Moment hierarchy for the spin-1/2 Heisenberg model on the triangular lattice with third-neighbour bonds, J = (1, 1)

Spins 1/2 sit on the infinite triangular lattice with third-neighbour bonds. Its 2D cell has one site (A), and A(1,0) is A shifted by (1,0) cells. Each cell's six bonds form two symmetry classes:
class 1, J₁ = 1: A–A(1,0), A–A(0,1), A–A(1,−1) (first neighbours, making a connected net)
class 2, J₂ = 1: A–A(2,0), A–A(0,2), A–A(2,−2) (third neighbours, making separate nets)
H = Σ J Sᵢ·Sⱼ counts each bond once, with ħ = 1. Bound the ground-state energy per site, e.

Bounds and proved ranges are rounded outwards (lower ends down, upper ends up), and a tiny safety margin can shift even round values. Gaps and percentages come from the printed numbers.

Let c₁, c₂ be the means of ⟨S·S⟩ over each class. Then e = 3c₁ + 3c₂. Adding angular momenta shows 3c₂ ≥ −3/4 on a triangle (A, A(2,0), A(0,2)) and 3c₁ ≥ −3/4 on a triangle (A, A(1,0), A(0,1)). Multiplying by 1 and 1 and summing gives e ≥ −1.5000.

Any state bounds e from above. These repeat a unit along the given cell vectors, perhaps with commuting or disjoint gates on top, so that interval arithmetic can evaluate them on the infinite lattice.
optimized unit | repeated by | e ≤
three unentangled spins | (1,1) (1,−2) | −0.75 + 10⁻⁶
three spins with 18 commuting gates exp(−iθSᶻSᶻ), one a bond, in local axes | (1,1) (1,−2) | −0.8779
one 15-site cluster | (3,−3) (1,4) | −0.8291
one 16-site and one 2-site cluster joined by four 4-site gates | (4,−2) (1,4) | −0.8581

The matrix ⟨P†Q⟩ over any list of operators is positive semidefinite in every state. A ground state averaged over symmetries keeps its energy, so entries can be equated under translations and 12 point operations, and many vanish or coincide by spin symmetries and time reversal. Optimizing over the remaining entries, or moments, is a semidefinite program, whose dual certificate is verified in interval arithmetic. The list is centred on A, with 1 included, and reach is the sum of an operator's sites' distances from the centre, in bonds. For example, with A, A(1,0), A(2,0) as sites 0 to 2, the matrix's real part, summed over components, includes
P \ Q | S₀ | S₁ | S₂ | iS₀×S₁ | iS₀×S₂
S₀ | 3/4 | c₁ | c₂ | −c₁ | −c₂
S₁ | c₁ | 3/4 | c₁ | c₁ | 0
S₂ | c₂ | c₁ | 3/4 | 0 | c₂
iS₀×S₁ | −c₁ | c₁ | 0 | 3/8 − (1/2)c₁ | (1/2)c₁
iS₀×S₂ | −c₂ | 0 | c₂ | (1/2)c₁ | 3/8 − (1/2)c₂

rung | operators added (how many) | moments | e ≥ | relative gap to −0.8779 | uncertified c₁, c₂ | seconds
1 | Sᵢ to reach 1 (13) | 7 | −2.2501 | 156% | −0.38, −0.38 | <0.1
2 | Sᵢ to reach 2 (49) | 22 | −2.2501 | 156% | −0.38, −0.38 | <0.1
3 | Sᵢ·Sⱼ on bonds to reach 3 (123) | 170 | −1.5001 | 71% | −0.25, −0.25 | 0.1
4 | Sᵢ×Sⱼ on bonds to reach 3 (123) | 448 | −1.0620 | 21% | −0.17, −0.18 | 0.5
5 | rank-2 SᵢSⱼ on bonds to reach 3 (123) | 448 | −1.0620 | 21% | −0.17, −0.18 | 0.8
6 | products of spins two steps apart to reach 2 (243) | 1345 | −0.9799 | 12% | −0.16, −0.17 | 3
7 | Sᵢ to reach 3 (109); Sᵢ·Sⱼ on bonds to reach 4 (207); rank-2 SᵢSⱼ on bonds to reach 5 (381); three-spin products to reach 2 (264) | 4414 | −0.9689 | 10% | −0.16, −0.16 | 38
Rank 2 is the symmetric traceless part of the tensor product, and pairs two steps apart get all three products. Three-spin products live on connected triples, as Sᵢ(Sⱼ·Sₖ) and Sᵢ·(Sⱼ×Sₖ). The levels of a six-arm star require 6c₁ ≥ −2, but rungs 1 and 2 have −2.28 and −2.28. Rung 3 has −1.50.

Starting from rung 6's −0.9799, each group of operators is either dropped or extended by one shell, and the extensions' gains were used to choose rung 7:
operators | e ≥ if dropped | next reach (how many) | moments | e ≥ if extended
Sᵢ | −0.9895 | 3 (109) | 1368 | −0.9708
Sᵢ·Sⱼ on bonds | −0.9801 | 4 (207) | 1634 | −0.9799
Sᵢ×Sⱼ on bonds | −0.9895 | 4 (207) | 1918 | −0.9797
rank-2 SᵢSⱼ on bonds | −0.9799 | 4 (207) | 2207 | −0.9799
products of spins two steps apart | −1.0620 | not run | – | –
three-spin products | absent | 2 (264) | 1345 | −0.9750
Dropping products of spins two steps apart costs most, 0.0821 or 80% of that rung's gap. Of the extensions that were run, that of Sᵢ gains most, 0.0091 or 8.9% of that rung's gap. Adding Sᵢ·Sⱼ on bonds gained 0.75 at first, but only 0.0002 of that is lost by dropping them now.

Rung 7 raises the −1.5000 worked out above to −0.9689, with a separate certificate that isn't printed. So −0.9689 ≤ e ≤ −0.8779, which is 0.1279 to 0.2189 below the unentangled state's −0.75. Diagonalizing 17 sites with periods (5,−2) (1,3) gives an uncertified −0.7737, which the upper bound rules out for the infinite lattice. Minimizing and maximizing a mean under rung 6 and e ≤ −0.8779 bounds it too.
symmetry-averaged mean | rung 7, uncertified | best trial state | proved range
c₁ | −0.160 | −0.146 | −0.196 to −0.092
c₂ | −0.163 | −0.147 | −0.200 to −0.097
S·S on A–A(1,1) (2 steps) | 0.215 | not run | ≥ 0.093
S·S on A–A(2,1) (2 steps) | −0.083 | not run | −0.146 to 0.066
S·S on A–A(3,1) (3 steps) | −0.114 | not run | −0.194 to 0.029
S·S on A–A(3,2) (3 steps) | −0.098 | not run | −0.205 to 0.133
S·S on A–A(3,3) (4 steps) | 0.218 | not run | not run

At other values of J₂, rung 6 and a state with commuting gates, its repeating unit and angles chosen afresh for each row, give these bounds, beside the rung's uncertified means:
J₂ | e ≥ | e ≤ | relative gap | c₁ | c₂ | S·S on A–A(1,1)
0.25 | −0.6595 | −0.5782 | 14% | −0.19 | −0.10 | 0.20
0.5 | −0.7501 | −0.6694 | 12% | −0.18 | −0.14 | 0.22
0.75 | −0.8594 | −0.7703 | 12% | −0.17 | −0.15 | 0.22
1.25 | −1.1077 | −0.9898 | 12% | −0.15 | −0.17 | 0.21
1.5 | −1.2404 | −1.1048 | 12% | −0.14 | −0.18 | 0.21
2 | −1.5159 | −1.3407 | 13% | −0.13 | −0.19 | 0.20